The best shape of cluster for the spinless model with two repulsions on the simple cubic lattice at n = 1/2

Spinless fermions move on an infinite three-dimensional lattice. The bond vectors, in the lattice basis, are of two types:
  α: (1,0,0), (0,1,0), (0,0,1), with t = 1, V = 4
  β (farther pairs): (1,1,0), (1,0,1), (1,0,−1), (1,−1,0), (0,1,1), (0,1,−1), with t = 0, V = 2
Each site has 18 bonds.

  H = Σ_bonds [−t T_ij + V q_i q_j],

with T_ij = c†_i c_j + h.c. and q_i = n_i − ½. There are n = 1/2 fermions per site, and e is the ground-state energy per site.

Which of these clusters of eight sites gives the highest lower bound on e? Sites are named by position, so 100 is the site at (1,0,0).
  (a) 010 011 012 014 102 112 113 122
  (b) 012 013 101 110 111 112 121 213
  (c) 010 011 012 110 111 112 201 221
  (d) 021 022 031 101 112 121 130 132
  (e) 000 001 003 011 012 101 112 122
  (f) 000 001 002 010 011 021 102 121
  (g) 001 002 010 011 100 101 110 111
  (h) 000 001 002 010 011 100 101 111
  (i) 000 001 010 011 100 101 110 111

Bounds are rounded outwards (lower ones down, upper ones up). Gaps come from the printed numbers.

Averaging a ground state over the lattice's symmetries keeps its energy and gives equivalent terms equal means. So if a cluster operator h has the same total coefficient, for each type of term, as one cell of H, then e = ⟨h⟩, which is at least the lowest level λ of h over all sectors of particle number. Particle–hole symmetry makes a chemical potential unnecessary. A cluster's means refer to the lowest state of h, or to a mixture if there are several. A cell has three α bonds and six β bonds, so with the sites numbered as listed, equal weights are:
cluster | bonds | shape | weight of a bond (α, β) | of a site
(a) | α 12 23 36 56 67 68, β 26 35 37 38 47 57 78 | eight triangles, two dangling sites | 1/2, 6/7 | 1/8
(b) | α 12 16 35 45 56 57, β 15 26 34 36 47 67 68 | six triangles, one dangling site | 1/2, 6/7 | 1/8
(c) | α 12 14 23 25 36 45 56, β 15 24 26 35 57 58 | eight triangles, two dangling sites | 3/7, 1 | 1/8
(d) | α 12 13 16, β 23 25 26 28 36 37 38 45 56 67 68 | nine triangles, one dangling site | 1, 6/11 | 1/8
(e) | α 12 24 26 45 57 78, β 14 16 25 35 46 47 58 67 | eight triangles, one dangling site | 1/2, 3/4 | 1/8
(f) | α 12 14 23 25 37 45 56 68, β 15 24 27 35 46 58 | eight triangles | 3/8, 1 | 1/8
(g) | α 12 14 16 34 37 48 56 57 68 78, β 13 15 18 24 26 35 38 46 47 58 67 | 23 triangles | 3/10, 6/11 | 1/8
(h) | α 12 14 16 23 25 27 45 58 67 78, β 15 17 24 26 28 35 37 46 48 57 68 | 23 triangles | 3/10, 6/11 | 1/8
(i) | α 12 13 15 24 26 34 37 48 56 57 68 78, β 14 16 17 23 25 28 35 38 46 47 58 67 | 32 triangles | 1/4, 1/2 | 1/8

Upper bounds come from trial states. Uncorrelated sites, filled at random, have energy 0. A Hartree–Fock state in a doubled cell (densities that differ by up to 0.95 on equivalent sites) gives e ≤ −2.1598. Separate rods holding 1/2 of the bonds, in matrix-product states of bond dimension 50, give e ≤ −1.4771. A gap is the distance from a lower bound to −2.1598, relative to the energy 2.1598 gained over the uncorrelated sites.

N lists the particle numbers in one optimal mixture, with uncertified probabilities.
cluster | equal weights | optimized weights | gap | N | seconds
(a) | −3.8659 | −2.9869 | 38% | 2 (0.132), 3 (0.355), 4 (0.026), 5 (0.355), 6 (0.132) | 0.2
(b) | −3.8154 | −3.3786 | 56% | 3 (0.483), 4 (0.033), 5 (0.484) | 0.2
(c) | −3.6797 | −3.2325 | 50% | 2 (0.24), 3 (0.26), 5 (0.26), 6 (0.24) | <0.1
(d) | −4.9894 | −3.3678 | 56% | 2 (0.080), 3 (0.255), 4 (0.330), 5 (0.255), 6 (0.080) | 0.2
(e) | −3.8346 | −3.2750 | 52% | 3 (0.18), 4 (0.64), 5 (0.18) | 0.3
(f) | −3.5137 | −3.2474 | 50% | 3 (0.473), 4 (0.054), 5 (0.473) | 0.3
(g) | −2.8010 | −2.5997 | 20% | 4 | 0.3
(h) | −2.8659 | −2.5161 | 16% | 3 (0.31), 4 (0.38), 5 (0.31) | 0.2
(i) | −2.5257 | −2.5257 | 17% | 4 | <0.1

Cluster (h) is best after optimization, while with equal weights (i) is best. More bonds do not settle it: (i) has 24, against 21 in (h). Reweighting helps (d) most, by 1.6216.

The weights of (b) round to
  h = −0.07 T_12 − 0.25 T_16 − 1.25(T_35 + T_57)/2 − 1.11 T_45 − 0.32 T_56 − 0.05 q_1 q_2 + 2.96 q_1 q_6 + 2.95(q_3 q_5 + q_5 q_7)/2 + 0.25 q_4 q_5 + 5.89 q_5 q_6 + 7.82 q_1 q_5 − 0.02 q_2 q_6 + 1.34(q_3 q_4 + q_4 q_7)/2 + 2.86(q_3 q_6 + q_6 q_7)/2.
With 0, 1, 2, … fermions the lowest levels are about 6.00, −2.76, −3.30, −3.381, −3.381, −3.381, −3.30, −2.76, 6.00. The proved minimum gives e ≥ −3.3811. A separate certificate, not shown, has less rounded coefficients, and its own minimum over all particle numbers gives −3.3786.

For (h), h is the sum over rows of the coefficient times the average of the operators.
operators | equal share | mean at equal shares (uncertified) | optimized coefficient, rounded
T_ij on α bonds, total −3:
  T_12 | 1/10 | 0.25 | −0.41
  T_14, T_16 | 1/5 | 0.58 | −0.47
  T_23 | 1/10 | 0.84 | −0.48
  T_25, T_27 | 1/5 | 0.14 | −0.57
  T_45, T_67 | 1/5 | 0.56 | −0.4
  T_58, T_78 | 1/5 | 0.59 | −0.67
q_i q_j on α bonds, total 12:
  q_1 q_2 | 1/10 | −0.06 | 2.45
  q_1 q_4, q_1 q_6 | 1/5 | −0.08 | 1.52
  q_2 q_3 | 1/10 | −0.23 | 0.76
  q_2 q_5, q_2 q_7 | 1/5 | 0.06 | 5.39
  q_4 q_5, q_6 q_7 | 1/5 | −0.09 | 1.06
  q_5 q_8, q_7 q_8 | 1/5 | −0.12 | 0.82
q_i q_j on β bonds, total 12:
  q_1 q_5, q_1 q_7 | 2/11 | −0.06 | 3.28
  q_2 q_4, q_2 q_6 | 2/11 | −0.01 | 2.63
  q_2 q_8 | 1/11 | −0.06 | 1.72
  q_3 q_5, q_3 q_7 | 2/11 | −0.08 | 1.4
  q_4 q_6 | 1/11 | −0.07 | 0.66
  q_4 q_8, q_6 q_8 | 2/11 | −0.03 | 1.06
  q_5 q_7 | 1/11 | 0.004 | 1.25
The levels are about 6.00, −0.63, −1.96, −2.516, −2.519, −2.516, −1.96, −0.63, 6.00. The proved minimum gives e ≥ −2.5186. A separate certificate with less rounded coefficients gives −2.5161. Equal weights let ⟨T_23⟩ exceed ⟨T_25⟩ by 0.70, and the optimum brings both to about 0.31.

The gap 0.3563 of (h) splits among the terms of H by the difference of their uncertified means:
term | coefficient per site | mean in the bound | in the best trial state | part of the gap
T_ij on α bonds | −3 | 0.3107 | 0.1027 | 0.6240
q_i q_j on α bonds | 12 | −0.0755 | −0.0791 | −0.0432
q_i q_j on β bonds | 12 | −0.0565 | −0.0752 | −0.2244
These approximate parts add up to 0.3564.

Two shapes can share H, each adding its own λ. Pairing (h) with (i) gives −2.5118, and pairing it with (a), (b), (c), (d), (e), (f) or (g) gains nothing at this precision.

Result: −2.5118 ≤ e ≤ −2.1598, a gap of 16%. The lower bound comes from pairing (h) with (i), by a separate certificate that is not shown.

With V tripled, the optimized bounds become (a) −6.4824, (b) −9.0883, (c) −9.0666, (d) −6.9576, (e) −6.7250, (f) −9.0675, (g) −6.2474, (h) −6.1727 and (i) −6.2348, so the lead is unchanged.